The occupation of π₅ in maleimide from energy bounds alone

Maleimide, C₄H₃NO₂, is the planar ring NH–C(O)–CH–CH–C(O), numbered 1 to 5 in that order, with O6 on C2 and O7 on C5. The ring atoms lie on a circle in the yz plane, with z pointing from its centre to N1 and numbers increasing from +z towards +y, and outside bonds are radial. Its bonds, and their symmetric copies, are N1–C2 = 1.40, C2–C3 = 1.50, C3–C4 = 1.35, C2–O6 = 1.21, N–H = 1.01 and C–H = 1.09 Å. Ĥ is the Coulomb Hamiltonian of 8 π electrons (42 more are frozen) in 7 orbitals: π₁² π₂² π₃² π₄² of Hartree–Fock (RHF) in cc-pVDZ, and the 3 virtual π combinations closest to the STO-3G space. Its rounded integrals define a finite-basis problem, not the continuum one. Energies are in mEh, with totals counted from E(RHF) = −357.433 Eh. The Fock levels are π₁ −644 (30% on N1), π₂ −551 (31% each on O6 and O7), π₃ −433 (54% on N1), π₄ −422 (42% each on C3 and C4), π₅ 111 (21% each on C3 and C4), π₆ 313 (30% each on C2 and C5) and π₇ 340 (28% each on C3 and C4). Percentages are uncertified weights of orbitals on atoms and, below, of vectors in excitations i → a of the RHF determinant (only the largest are listed).

ψ is the lowest of 254 ¹A₁ states (in C₂v), and A is the occupation of π₅, the number of electrons in that orbital. Operators are projected on these states. Enclose ⟨A⟩ in ψ from the concavity of the lowest energy of Ĥ + λA, using a sharp floor under the second level and these trial states, found anew at each λ in fixed orbitals: Ritz vectors in the Hartree–Fock determinant's Krylov spaces. Bounds are rounded outwards. Widths are taken from the printed bounds; other table entries, intermediate steps and diagnostics use unrounded values.

As exceptions, the worked example's bounds on ⟨A⟩, its δ, each λ* and ratios quoted in the text come from the printed numbers. The Ritz bound U is rounded up, and Temple's L down.

The RHF value is 0. A's spectrum lies between A₋ = 0 and A₊ = 2. With ψ as a trial state, the lowest ¹A₁ level of Ĥ + λA obeys E₀(λ) ≤ E₀(0) + λ⟨A⟩. So ⟨A⟩ is enclosed by a Ritz bound U ≥ E₀(0) and Temple's L = E − σ²/(β − E) ≤ E₀(±λ), where E and σ are a trial state's mean energy and spread. β is the second level (at λ = 0, 33% π₂ → π₅) rounded down, and is proved by an untimed Cholesky factorization after lifting the lowest state. λ is in mEh.

Krylov 4 (4 functions) has U = −74.66. At λ = 100, L = −67.265 − 21.859²/(388 + 67.265) ≈ −68.32, so ⟨A⟩ ≥ (−68.32 + 74.66)/100 ≈ 0.063. At λ = −50, L = −79.495 − 31.841²/(232 + 79.495) > −82.76, so ⟨A⟩ ≤ (−74.66 + 82.76)/50 ≈ 0.162.
λ | E | σ | β | L | ⟨A⟩
−200 | −102.65 | 63.0 | 5 | −139.55 | ≤ 0.325
−100 | −85.43 | 38.8 | 161 | −91.54 | ≤ 0.169
−50 | −79.50 | 31.8 | 232 | −82.76 | ≤ 0.162
−20 | −76.49 | 28.8 | 272 | −78.87 | ≤ 0.211
−10 | −75.56 | 27.9 | 284 | −77.73 | ≤ 0.307
0 | −74.67 | 27.1 | 297 | −76.65 | –
20 | −72.98 | 25.7 | 320 | −74.66 | ≥ 0.000
50 | −70.66 | 23.9 | 352 | −72.01 | ≥ 0.053
100 | −67.26 | 21.9 | 388 | −68.32 | ≥ 0.063
200 | −61.82 | 19.9 | 412 | −62.66 | ≥ 0.060
500 | −51.49 | 19.4 | 433 | −52.28 | ≥ 0.044

Summed over excited states, the uncertified curvature −E₀″(0) is χ = 2×0.112²/372 (33% π₂ → π₅) + 2×0.125²/558 (35% π₄² → π₅²) + 2×0.168²/660 (26% π₁ π₄ → π₅²) + 2×0.151²/989 (14% π₁ π₂ → π₅ π₆) + … ≈ 0.000392. If the uncertainty δ = U − L(0) = 1.99 and χ stayed constant, ±λ would give a width of 2δ/λ + χλ, which is least, 0.079, at λ* = √(3.98/0.000392) ≈ 100. Of the actual 0.099, rounding aside, about 54% comes from the errors of L, 28% from curvature and the rest from the error of U. Upper bounds E cannot replace L: doing so at λ = ±20 would claim [0.0845, 0.0910], and miss the true 0.0924.

For each trial space, trying round λ in a range set by λ*, the excitation gap and A's spread, and with the width in units of 0.0924, the distance from RHF's 0 to the uncertified true 0.0924:
trial | dimension | ms each | δ | λ* | best λ tried | lower | upper | width
RHF | 1 | <0.1 | 220 | 1100 | 2000, −100 | A₋ | A₊ | 22
Krylov 2 | 2 | 0.3 | 29 | 380 | 500, −100 | 0.01 | 0.66 | 7.0
Krylov 4 | 4 | 0.5 | 2.0 | 100 | 100, −50 | 0.063 | 0.162 | 1.1
Krylov 6 | 6 | 0.8 | 0.13 | 26 | ±20 | 0.083 | 0.105 | 0.24
Krylov 8 | 8 | 1 | 0.016 | 9.0 | ±10 | 0.0891 | 0.0964 | 0.079
Krylov 12 | 12 | 2 | 0.00011 | 0.75 | ±1 | 0.09212 | 0.09274 | 0.0067

From Krylov 4 to Krylov 12, δ shrinks 18000-fold and the width 160-fold. The largest changes of occupation from RHF are π₂ −0.048, π₄ −0.076, π₅ +0.092, π₆ +0.041 and π₇ +0.046 (uncertified).